A one-dimensional cluster A₃BC with contact forces

The real line holds three bosons A of mass 5, one particle B of mass 5 and one particle C of mass 4. H = Σpᵢ²/2mᵢ + Σgᵢⱼδ(xᵢ − xⱼ) over ten pairs (ħ = 1), where g(AA) = −3, g(AB) = −2, g(AC) = −2 and g(BC) = −1. Is A₃BC stable, and where is the bottom E of its spectrum?

Decimal bounds, including those on the margin of stability, are rounded outwards (lower ones down, upper ones up). Percentages come from the printed bounds.

A pair of reduced mass μ has the cusp exp(−κ|x|), with κ = −μg: κ(AA) = 3 × 5/2 = 15/2, κ(AB) = 2 × 5/2 = 5, κ(AC) = 2 × 20/9 = 40/9 and κ(BC) = 1 × 20/9 = 20/9. So A₂ is bound at −½ × 15/2 × 3 = −45/4, AB is bound at −½ × 5 × 2 = −5, AC is bound at −½ × 40/9 × 2 = −40/9 and BC is bound at −½ × 20/9 × 1 = −10/9.

Hall–Post: the internal kinetic energy is the sum of the pairs' relative ones with weights (mᵢ + mⱼ)/24, and each weight divides that pair's energy. That gives E ≥ −3 × (45/4)/(5/12) − 3 × 5/(5/12) − 3 × (40/9)/(3/8) − (10/9)/(3/8) = −4199/27 ≥ −155.5186.

Barta: E is at least the least Hψ/ψ of any positive ψ. The product ψ of the ten cusps cancels every δ, and decays in each gap at the rate a = Σκ of the pairs spanning it. With vᵢ = −∂ᵢ ln ψ/mᵢ, the ten orderings up to reflection have
ordering | a | v | Hψ/ψ = −Σ½mv² | probability
AAABC | 220/9, 305/9, 85/3, 140/9 | −44/9, −17/9, 10/9, 23/9, 35/9 | −355/3 | 0.1159
AAACB | 220/9, 305/9, 85/3, 155/9 | −44/9, −17/9, 10/9, 25/9, 31/9 | −3155/27 | 0.1047
AABAC | 220/9, 305/9, 280/9, 140/9 | −44/9, −17/9, 5/9, 28/9, 35/9 | −1115/9 | 0.1055
AABCA | 220/9, 305/9, 280/9, 220/9 | −44/9, −17/9, 5/9, 5/3, 44/9 | −10915/81 | 0.0672
AACAB | 220/9, 305/9, 95/3, 155/9 | −44/9, −17/9, 5/9, 26/9, 31/9 | −3235/27 | 0.0936
AACBA | 220/9, 305/9, 95/3, 220/9 | −44/9, −17/9, 5/9, 13/9, 44/9 | −3625/27 | 0.0660
ABAAC | 220/9, 95/3, 280/9, 140/9 | −44/9, −13/9, 1/9, 28/9, 35/9 | −1075/9 | 0.1129
ABACA | 220/9, 95/3, 280/9, 220/9 | −44/9, −13/9, 1/9, 5/3, 44/9 | −10555/81 | 0.0719
ACAAB | 220/9, 280/9, 95/3, 155/9 | −44/9, −5/3, −1/9, 26/9, 31/9 | −9385/81 | 0.1020
BAAAC | 155/9, 95/3, 280/9, 140/9 | −31/9, −26/9, 1/9, 28/9, 35/9 | −105 | 0.1603
The least value, in AABCA, proves E ≥ −10915/81 ≥ −134.7531. The probabilities go as 1/Πa, and averaging with their unrounded values gives E ≤ −119.6537.

The v need not be a gradient. Squaring ∂ᵢ + mᵢvᵢ proves E ≥ −max Σ½mv² whenever the separation speeds of two neighbours, before and after their exchange, add up to at least −2g: 6 for AA, 4 for AB, 4 for AC and 2 for BC. The optimum rounds to this, with v reversed and negated in mirror images.
ordering | v | Σ½mv²
AAABC | −4.91, −1.91, 1.09, 2.64, 3.89 | 120.04895
AAACB | −4.93, −1.93, 1.07, 2.8, 3.55 | 120.123
AABAC | −4.8, −1.8, 0.46, 2.91, 4.05 | 120.20425
AABCA | −4.71, −1.71, 0.57, 1.66, 4.52 | 120.16995
AACAB | −4.86, −1.86, 0.41, 2.68, 3.69 | 120.03045
AACBA | −4.72, −1.72, 0.59, 1.5, 4.49 | 119.81345
ABAAC | −4.68, −1.71, 0.03, 3.03, 4.18 | 119.96555
ABACA | −4.6, −1.61, 0.11, 1.8, 4.65 | 119.94675
ACAAB | −4.78, −1.95, −0.22, 2.78, 3.79 | 120.07825
BAAAC | −3.89, −2.86, 0.14, 3.14, 4.31 | 120.12945
In BAAAC, for instance, BA has 1.03 + 2.97 = 4 with ABAAC, AA has 2 × 3 = 6 and AC has 1.17 + 2.83 = 4 with BAACA. Hence E ≥ −120.20425.

For an upper bound, let the rate in a gap depend freely on the two groups that it separates: a = 24 for A–A₂BC, 18.3 for B–A₃C, 16.3 for C–A₃B, 33.6 for A₂–ABC, 32 for AB–A₂C, 31.3 for AC–A₂B and 28.9 for BC–A₃.
ordering | probability | v | Σ½mv² | contacts Σga
AAABC | 0.1160 | −4.8, −1.92, 0.94, 2.52, 4.075 | 118.1 | −72 − 100.8 − 57.8 − 16.3 = −246.9
AAACB | 0.1033 | −4.8, −1.92, 0.94, 2.65, 3.66 | 116.6 | −72 − 100.8 − 57.8 − 18.3 = −248.9
AABAC | 0.1071 | −4.8, −1.92, 0.46, 3, 4.075 | 123.1 | −72 − 67.2 − 62.6 − 32.6 = −234.4
AABCA | 0.0727 | −4.8, −1.92, 0.46, 1.825, 4.8 | 131.6 | −72 − 67.2 − 31.3 − 48 = −218.5
AACAB | 0.0933 | −4.8, −1.92, 0.4, 2.74, 3.66 | 119.4 | −72 − 67.2 − 64 − 36.6 = −239.8
AACBA | 0.0711 | −4.8, −1.92, 0.4, 1.6, 4.8 | 131.1 | −72 − 67.2 − 32 − 48 = −219.2
ABAAC | 0.1124 | −4.8, −1.6, 0.14, 3, 4.075 | 119.8 | −48 − 64 − 93.9 − 32.6 = −238.5
ABACA | 0.0764 | −4.8, −1.6, 0.14, 1.825, 4.8 | 128.3 | −48 − 64 − 62.6 − 48 = −222.6
ACAAB | 0.1002 | −4.8, −1.825, −0.14, 2.74, 3.66 | 116.6 | −48 − 62.6 − 96 − 36.6 = −243.2
BAAAC | 0.1475 | −3.66, −2.74, 0.14, 3, 4.075 | 108.0 | −36.6 − 96 − 93.9 − 32.6 = −259.1
The unrounded entries give E ≤ −119.8678, and sums of 3, 8 and 24 such functions, with identical particles told apart and then symmetrized, give −119.9046, −119.9348 and −119.9424 (1.7 s).

Against E ≤ −119.9424, relative gaps are 30% for Hall–Post, 12% for Barta and 0.097% for the unrounded v, whose bound is −120.0593 (20 ms). Uncertified, the optimum's multipliers (and the trial state) give probability 0.136 (0.143) to BAAAC, 0.116 (0.116) to AAABC and 0.112 (0.113) to ABAAC, the trial state's three likeliest orderings, while ⟨δ⟩ is 12.39 (12.35) for AA, 10.42 (10.43) for AB, 9.66 (9.66) for AC and 8.17 (8.28) for BC.

The same bound on the fragments gives thresholds of at least −79.4388 for C + A₃B, at least −76.0358 for B + A₃C, at least −49.2935 for A + A₂BC, −415/9 for BC + A₃, at least −32.1781 for AC + A₂B, at least −31.0419 for AB + A₂C and at least −24.6437 for A₂ + ABC. So A₃BC is stable, by at least 40.5036, or about 34% of |E|.